Charge transfer with three strictly correlated electrons on 8 sites of a simple cubic lattice

A finite lattice model has three electrons, at most two per site. The sites are A (0,0,0), B (0,1,0), C (4,0,0), D (4,1,0), E (4,1,1), F (5,1,1), G (4,2,1), H (4,1,2). The Coulomb pair energy 120/r is rounded to w = 120, 85, 69, 60, 54, 30, 29, 28, 27, 26, 24, 23 at squared distances r² = 1, 2, 3, 4, 5, 16, 17, 18, 20, 21, 26, 27. A pair on one site has w = 240. For 0 ≤ x ≤ 0.9 the mean occupations are ρ = A 0.9 − x, B x, C 0.4, D 0.9 − x, E x, F 0.3, G 0.3, H 0.2. A plan is a mixture of configurations (lists of occupied sites) with these means, and V(x) is the least mean repulsion of any plan.

The pair energies are
    A   B   C   D   E   F   G   H
A 240 120  30  29  28  23  26  26
B     240  29  30  29  24  28  27
C         240 120  85  69  54  54
D             240 120  85  85  60
E                 240 120 120 120
F                     240  85  85
G                         240  85
H                             240

Lower bounds. For a potential u on the sites, let c be the least of repulsion minus summed u over the 112 configurations. Averaging over a plan gives V(x) ≥ c + Σ u_i ρ_i(x), a line of slope u_B + u_E − u_A − u_D. Each u below is optimal at the stated x, and a configuration that attains c is in brackets.
1. At x = 0, u = (0, 0, 119, 149, 113, 77, 80, 55) has c = 179 − 268 = −89 (ACD) and Σuρ = 239.8 − 36x, so V ≥ 150.8 − 36x.
2. At x = 0.9, u = (0, 3, 56, 67, 126, 86, 90, 89) has c = 174 − 216 = −42 (AEG) and Σuρ = 153.3 + 62x, so V ≥ 111.3 + 62x.
3. Lines 1 and 2 cross at x ≈ 0.40, where u = (0, 2, 74, 110, 144, 104, 107, 82) has c = 177 − 254 = −77 (ADE) and Σuρ = 208.3 + 36x, so V ≥ 131.3 + 36x.
4. Lines 1 and 3 cross at x ≈ 0.27, where u = (0, 0, 119, 149, 134, 98, 101, 76) has c = 143 − 253 = −110 (ACE) and Σuρ = 256.6 − 15x, so V ≥ 146.6 − 15x.
5. Lines 2 and 3 cross at x ≈ 0.77, where u = (0, 3, 74, 103, 144, 104, 108, 89) has c = 174 − 252 = −78 (AEG) and Σuρ = 203.7 + 44x, so V ≥ 125.7 + 44x.

Upper bounds. At both ends, and wherever the highest line changes, a plan attains it:
x = 0: 0.3 ADF + 0.2 ACD + 0.2 ADG + 0.1 ACG + 0.1 ADH + 0.1 CDH costs 0.3·137 + 0.2·179 + 0.2·140 + 0.1·110 + 0.1·115 + 0.1·234 = 150.8.
Lines 1 and 4, x = 4.2/21 = 0.2: 0.3 ADF + 0.2 ADG + 0.2 BCE + 0.1 ACG + 0.1 ADH + 0.1 CDH costs 0.3·137 + 0.2·140 + 0.2·143 + 0.1·110 + 0.1·115 + 0.1·234 = 143.6.
Lines 4 and 3, x = 15.3/51 = 0.3: 0.3 BCE + 0.2 ADF + 0.2 ADG + 0.2 ADH + 0.1 CFG costs 0.3·143 + 0.2·137 + 0.2·140 + 0.2·115 + 0.1·208 = 142.1.
Lines 3 and 5, x = 5.6/8 = 0.7: 0.3 BCE + 0.2 AEG + 0.2 BDH + 0.2 BEF + 0.1 CFG costs 0.3·143 + 0.2·174 + 0.2·117 + 0.2·173 + 0.1·208 = 156.5.
Lines 5 and 2, x = 14.4/18 = 0.8: 0.3 BCE + 0.3 BEF + 0.1 AEG + 0.1 BDH + 0.1 BEG + 0.1 CGH costs 0.3·143 + 0.3·173 + 0.1·174 + 0.1·117 + 0.1·177 + 0.1·193 = 160.9.
x = 0.9: 0.3 BCE + 0.3 BEF + 0.2 BEG + 0.1 BEH + 0.1 CGH costs 0.3·143 + 0.3·173 + 0.2·177 + 0.1·176 + 0.1·193 = 167.1.
Mixing neighbouring plans attains it in between, so V is exact throughout. Its greatest sag below its end-to-end chord is 14.13, and relative to that the largest gap was 67% with 2 lines, 11% with 3 and 3.9% with 4.

At a kink two potentials are optimal, so their difference stops a combination of counts n from fluctuating:
x | slope | in every optimal plan
0.2 | −36 → −15 | n(EFGH) = 1
0.3 | −15 → 36 | 4n(E) − 4n(B) − 6n(A) − 45n(D) − 51n(C) = −51, and also n(AC) = 1
0.7 | 36 → 44 | 7n(H) + n(BG) − 7n(D) = 1, and also n(BG) = 1
0.8 | 44 → 62 | n(ABH) − n(D) = 1
For any bias b between −15 and 36, V(x) − bx is least at x = 0.3.